Bound states of a waveguide link with two leads

· · · · A · B
· · C D E F G
← H I · · J ·
· K · · · L →
· M · · · · ·

A to M are unit squares. Each arrow continues its row or column to infinity. With hard walls, bound the eigenvalues λₙ of −∇² below the continuum.

Bounds are rounded outwards (lower ones down, upper ones up). Gaps and binding energies come from the printed numbers.

The leads are 1 wide, so the continuum's edge is π² = 9.869604. Hersch's method gives each shared border its own number p, and adds p∫ψ² over that border to the energy on one side and −p∫ψ² on the other, which changes nothing in total. Each piece then separates into intervals with these Robin coefficients at their ends (∞ at walls), and λ₁ is at least the lowest piece's level. The table gives each interval's two coefficients and its ground state, with rounded constants and coordinates measured within the piece, and adds up the exact levels, each rounded down.

piece | x ends: ground state | y ends: ground state | level ≥
A | (∞, ∞): sin(πx) | (−2, ∞): sinh(1.92(1−y)) | 9.86 − 3.67 = 6.19
B | (∞, ∞): sin(πx) | (−2, ∞): sinh(1.92(1−y)) | 9.86 − 3.67 = 6.19
C | (∞, 1.2): sin(2.09x) | (−0.4, ∞): sin(1.26(1−y)) | 4.37 + 1.59 = 5.96
D | (−1.2, −1.7): cosh(1.98x − 0.70) | (∞, ∞): sin(πy) | −3.94 + 9.86 = 5.92
E | (1.7, −0.2): sin(0.871x + 0.47) | (∞, 2): sin(2.29y) | 0.75 + 5.23 = 5.98
F | (0.2, 0.7): cos(0.889x − 0.22) | (1.9, ∞): sin(2.27(1−y)) | 0.78 + 5.14 = 5.92
G | (−0.7, ∞): sin(0.921(1−x)) | (∞, 2): sin(2.29y) | 0.84 + 5.23 = 6.07
H | (1.96, −0.2): sin(0.918x + 0.44) | (1.9, ∞): sin(2.27(1−y)) | 0.84 + 5.14 = 5.98
I | (0.2, ∞): sin(1.69(1−x)) | (∞, 0.4): sin(1.79y) | 2.85 + 3.20 = 6.05
J | (∞, ∞): sin(πx) | (0.7, −1.9): cosh(1.94y + 0.38) | 9.86 − 3.76 = 6.10
K | (∞, ∞): sin(πx) | (2, −1.9): sinh(1.90y + 1.8) | 9.86 − 3.61 = 6.25
L | (∞, 1.96): sin(2.28x) | (∞, −0.7): sin(0.921y) | 5.20 + 0.84 = 6.04
M | (∞, ∞): sin(πx) | (∞, −2): sinh(1.92y) | 9.86 − 3.67 = 6.19

The leads at H and L, with p = −1.96, have π² − 1.96² ≥ 6.02. So λ₁ ≥ 5.92.

Cutting off a lead 1.5 widths down with a Robin wall of coefficient κ leaves a tail that costs at least its threshold minus κ². So λₙ is at least the smaller of that and the cut region's n-th level, which finite elements bound by Lehmann–Goerisch. The same functions, with tails that decay at the rate κ, give upper bounds. Binding is the edge minus the upper bound.

n | κ | lower | upper | binding/edge | gap/binding
1 | 1.655 | 7.12954 | 7.12977 | 27.8% | 0.0084%
2 | 1.527 | 7.53660 | 7.53692 | 23.6% | 0.014%
3 | 1.051 | 8.76403 | 8.76418 | 11.2% | 0.014%
4 | 0.7243 | 9.34454 | 9.34473 | 5.32% | 0.036%
5 | 0.6079 | 9.49957 | 9.49982 | 3.75% | 0.068%

Neumann cuts at the arrows' tails leave level 6 at or above 11.36, so exactly five levels lie below the edge. The maps give the trial probabilities in percent (uncertified), with the sign of ψ, or ± where both signs matter.

n = 1, with under 1% in the leads:
 ·  ·  ·  5  ·  1
 ·  1  3 31 40  9
<1 <1  ·  ·  9  ·
<1  ·  ·  ·  1  ·
<1  ·  ·  ·  ·  ·

n = 2, with 7% in the leads:
  ·   ·   ·  <1   ·  <1
  ·  +9  +1  <1  −1  <1
+48 +23   ·   ·  <1   ·
+11   ·   ·   ·  <1   ·
 <1   ·   ·   ·   ·   ·

n = 3, with 4% in the leads:
  ·   ·   ·  +7   ·  −3
  ·  +6 +14 +26 −11 −12
 −3  +1   ·   ·  −7   ·
 −1   ·   ·   ·  −5   ·
 <1   ·   ·   ·   ·   ·

n = 4, with 29% in the leads:
  ·   ·   ·  <1   ·  −1
  · +10  +3  <1  −1  −2
 −3  +4   ·   · +10   ·
 −2   ·   ·   · +35   ·
 <1   ·   ·   ·   ·   ·

n = 5, with 13% in the leads:
  ·   ·   ·  −3   ·  +3
  · +23  ±4  −9  +4 +11
 −7 +11   ·   ·  ±1   ·
 −4   ·   ·   ·  −6   ·
 −1   ·   ·   ·   ·   ·